A particle in a floor plan of seven rectangles

· A B ·
· · C D
E F G ·

The columns are 4, 3, 4 and 2 wide, and the rows, from the top, 1, 2 and 4 high. Bound the lowest eigenvalue λ of the continuum −∇² in the lettered region, with ψ = 0 on its walls. Which shared edges matter most to the lower bound?

Bounds are rounded outwards (lower ones down, upper ones up). Gaps and losses come from the printed bounds.

Enlarging the region lowers λ, so the enclosing 13×7 box gives λ ≥ π²(1/169 + 1/49) ≥ 0.2598. Rounding it into a disc of the same area 63 also lowers it (Faber–Krahn), so λ ≥ 2.4048²π/63 ≥ 0.2883. Along a wall-to-wall chord of length ℓ, the kinetic energy is at least π²/ℓ² per unit probability. Summed over the axis-parallel chords through a point, 1/ℓ² is 1/121 + 1/49 = 170/5929 in G; 1/49 + 1/49 = 2/49 in B; 1/49 + 1/36 = 85/1764 in C; 1/121 + 1/16 = 137/1936 in E and F; 1/36 + 1/4 = 5/18 in D; 1/49 + 1 = 50/49 in A. So λ ≥ 170π²/5929 ≥ 0.2829.

The inscribed 11×4 rectangle EFG gives λ ≤ 137π²/1936 ≤ 0.6985. A better trial state mixes the normalized ground states of two rectangles, each extended by zero: u₁ on EFG (11×4, level 0.6985) and u₂ on BCG (4×7, level 0.8183). Where they overlap, (∫uᵢuⱼ, ∫∇uᵢ·∇uⱼ) is (0.280, 0.0794) for u₁u₂. These are rounded to the safe side, and ψ = 5u₁ + 3u₂ has ∫ψ² ≥ 42.4 and ∫|∇ψ|² ≤ 27.2092, so λ ≤ 0.6418.

Hersch's method gives each shared edge its own number p, and adds p∫ψ² over that edge to the energy on one side and −p∫ψ² on the other, which changes nothing in total. Each rectangle then separates into intervals with these Robin coefficients at their ends (∞ at walls), and λ is at least the lowest rectangle's level. The table gives each interval's two coefficients and its ground state, with rounded constants and coordinates measured within the rectangle, and adds up the exact levels, each rounded down.

rectangle | x ends: ground state | y ends: ground state | level ≥
A | (∞, −3): sinh(3.00x) | (∞, ∞): sin(πy) | −9.000 + 9.869 = 0.869
B | (3, ∞): sin(0.726(4−x)) | (−1, ∞): (1−y) | 0.527
C | (∞, 1.4): sin(0.673x) | (−0.2, 1): sin(0.359(2−y) + 0.34) | 0.453 + 0.128 = 0.581
D | (−1.4, ∞): sinh(1.39(2−x)) | (∞, ∞): sin(πy/2) | −1.930 + 2.467 = 0.537
E | (∞, −0.3): sinh(0.198x) | (∞, ∞): sin(πy/4) | −0.040 + 0.616 = 0.576
F | (0.3, −0.3): exp(0.3x) | (∞, ∞): sin(πy/4) | −0.090 + 0.616 = 0.526
G | (0.3, ∞): sin(0.523(4−x)) | (∞, 0.2): sin(0.490y) | 0.273 + 0.239 = 0.512

Hence λ ≥ 0.512, set by G. Subdividing tightens this. Each row below uses the optimal p on its grid for the lower bound, and Rayleigh–Ritz with piecewise biquadratic functions for the upper one. Graded parts grow as 1:3:5:… from both ends.

parts per side | numbers p | functions | lower | upper | gap/upper | time
1 | 6 | 13 | 0.532 | 0.605 | 12% | 7 ms
2 equal | 40 | 81 | 0.554 | 0.596 | 7.0% | 10 ms
4 equal | 192 | 385 | 0.571 | 0.591 | 3.4% | 30 ms
8 equal | 832 | 1665 | 0.5807 | 0.5892 | 1.4% | 80 ms
8 graded | 832 | 1665 | 0.5843 | 0.5885 | 0.71% | 80 ms
16 graded | 3456 | 6913 | 0.5870 | 0.5883 | 0.22% | 0.3 s

The certificate's 0.512 closes 75% of the gap between Faber–Krahn's 0.2883 and the upper bound 0.5883.

The undivided rectangles give 0.5322 with optimal p. Here one edge at a time is held at p = 0, a plain Neumann cut, and the others are re-optimized.

edge | size of its best p | λ ≥ | loss
F–G | 0.30 | 0.4424 | 0.0898
C–D | 1.40 | 0.4541 | 0.0781
B–C | 1.00 | 0.4565 | 0.0757
C–G | 0.25 | 0.4572 | 0.0750
E–F | 0.35 | 0.5164 | 0.0158
A–B | 3.06 | 0.5289 | 0.0033

The largest p, 3.06 at A–B, isn't the most needed: its two rectangles hold 0.6% of the best trial state, and those of F–G hold 81%.